Rydberg blockade on a 16-site patch of the kagome lattice, at detuning Δ = 0.5

16 atoms sit on a triangular grid of spacing 1 (dots are empty):
   .   1   .   2   .
 3   4   5   6   7
   .   .   8   .   9
10  11  12  13  14
   .  15   .  16   .
A radius of 1.3 blockades 22 pairs: 1–4, 1–5, 2–6, 2–7, 3–4, 4–5, 5–6, 5–8, 6–7, 6–8, 7–9, 8–12, 8–13, 9–14, 10–11, 11–12, 11–15, 12–13, 12–15, 13–14, 13–16, 14–16. No such pair may be doubly excited. In units of half the Rabi frequency, H = −Σ σˣᵢ − Δk on the allowed configurations, where k counts excited atoms and Δ = 0.5. Bound the lowest energy E₀.

Bounds, including those on Hψ/ψ, ⟨k⟩ and the cliques' levels, are rounded outwards (lower ones down, upper ones up). Widths come from the printed bounds.

Keeping the blockade only inside the cliques {1,4,5}, {2,6,7}, {3}, {8}, {9}, {10}, {11,12,15}, {13,14,16} enlarges the space, which can only lower the energy. Each clique is then a superatom whose drive grows as √size, with lowest level −(0.5 + √(0.25 + 4×3))/2 = −2 and −(0.5 + √(0.25 + 4×1))/2 > −1.281, so E₀ ≥ −4×2 − 4×1.281 = −13.124.

Off-diagonal elements are ≤ 0, so E₀ ≥ min Hψ/ψ for any ψ > 0 (Barta). The N(k) configurations with k excitations leave at most F(k) atoms free to be excited. Take ψ = 0.84ᵏ. Then Hψ/ψ (last column) is lowest for an excited set that leaves the most free:
k | N | such a set | its free atoms | F | −k/0.84 − 0.5k − 0.84F ≥
0 | 1 | {} | {1…16} | 16 | −13.44
1 | 16 | {3} | {1,2,5…16} | 14 | −13.46
2 | 98 | {1,3} | {2,6…16} | 12 | −13.47
3 | 293 | {1,3,10} | {2,6,7,8,9,12…16} | 10 | −13.48
4 | 451 | {1,3,10,15} | {2,6,7,8,9,13,14,16} | 8 | −13.49
5 | 350 | {1,2,3,9,10} | {8,12,13,15,16} | 5 | −12.66
6 | 131 | {1,2,3,8,9,16} | {10,11,15} | 3 | −12.67
7 | 21 | {1,2,3,8,9,10,15} | {16} | 1 | −12.68
8 | 1 | {1,2,3,8,9,10,15,16} | {} | 0 | −13.53
So this ψ gives E₀ ≥ −13.53. From above, ψ = 0.8ᵏ weights the rows by N×0.64ᵏ ≈ 1, 10.2, 40.1, 76.8, 75.7, 37.6, 9.00, 0.924, 0.0281. The unrounded weights give ⟨k⟩ ≥ 3.469, so E₀ ≤ −(0.5 + 2/0.8)⟨k⟩ ≤ −10.40.

Now let ψ be any function of k. Barta gives E₀ ≥ −13.09 if every ratio r(k) = ψ(k+1)/ψ(k) has F(k)r(k) ≤ 13.09 − 0.5k − k/r(k−1). Rounding each down:
  r(0) = 13.09/16 → 0.8181
  r(1) = (13.09 − 0.5 − 1/0.8181)/14 → 0.8119
  r(2) = (13.09 − 1 − 2/0.8119)/12 → 0.8022
  r(3) = (13.09 − 1.5 − 3/0.8022)/10 → 0.785
  r(4) = (13.09 − 2 − 4/0.785)/8 → 0.7493
  r(5) = (13.09 − 2.5 − 5/0.7493)/5 → 0.7834
  r(6) = (13.09 − 3 − 6/0.7834)/3 → 0.8103
  r(7) = (13.09 − 3.5 − 7/0.8103)/1 → 0.9512
and finally 13.09 − 4 − 8/0.9512 ≈ 0.68 ≥ 0. This is a tridiagonal eigenproblem with squared off-diagonals (k+1)F(k) = 16, 28, 36, 40, 40, 30, 21, 8. Rayleigh's upper bound replaces F(k) by its mean (k+1)N(k+1)/N(k), giving 16, 2²×98/16 ≈ 24.5, 3²×293/98 ≈ 26.9, 4²×451/293 ≈ 24.6, 5²×350/451 ≈ 19.4, 6²×131/350 ≈ 13.5, 7²×21/131 ≈ 7.85, 8²×1/21 ≈ 3.05.

Or each excited atom brings its own factor:
atoms | neighbours | factor | true occupation ≈
3, 10 | 3: {4} | 1.12 | 0.55
1, 15 | 1: {4,5} | 0.97 | 0.45
2, 16 | 2: {6,7} | 0.91 | 0.42
9 | 9: {7,14} | 1.06 | 0.46
4, 11 | 4: {1,3,5} | 0.41 | 0.04
7, 14 | 7: {2,6,9} | 0.55 | 0.06
5, 12 | 5: {1,4,6,8} | 0.55 | 0.07
6, 13 | 6: {2,5,7,8} | 0.53 | 0.07
8 | 8: {5,6,12,13} | 0.92 | 0.30
Of the 1362 configurations, none is worse than the first of these three:
  {2,4,8,9,11,16} excited, none free: −3 − 2/0.91 − 2/0.41 − 1/0.92 − 1/1.06 ≥ −12.107
  {4,7,8,11,14} excited, none free: −2.5 − 2/0.41 − 2/0.55 − 1/0.92 ≥ −12.102
  {4,6,9,11,13} excited, none free: −2.5 − 2/0.41 − 2/0.53 − 1/1.06 ≥ −12.096
So E₀ ≥ −12.107, against −13.53 with one factor.

Barta's and Rayleigh's bounds, each optimized separately, with parameters counted after symmetry and widths relative to the 7.02 that driving provably gains below −4:
  ψ(k), from the two tridiagonal eigenvalues (8 parameters): [−13.0873, −10.4484], 38%
  a factor per excited atom (9 parameters): [−12.0679, −10.9911], 15%
  × a function of k (16 parameters): [−11.7176, −10.9972], 10%
  × a factor per free atom (22 parameters, 0.4 s): [−11.1423, −11.0186], 1.8%
  × pair factors at distance 2 in the blockade graph (32 parameters, 0.3 s): [−11.1015, −11.0190], 1.2%
  eigenvector (all 1362 configurations): [−11.0201, −11.0200]

Eigenvectors also give E₀ ≥ −10.063 at Δ = 0.25 and −12.1064 at 0.75. By concavity in Δ, the ground state's ⟨k⟩ lies between 4(11.02 − 10.063) = 3.828 and 4(12.1064 − 11.02) = 4.3456.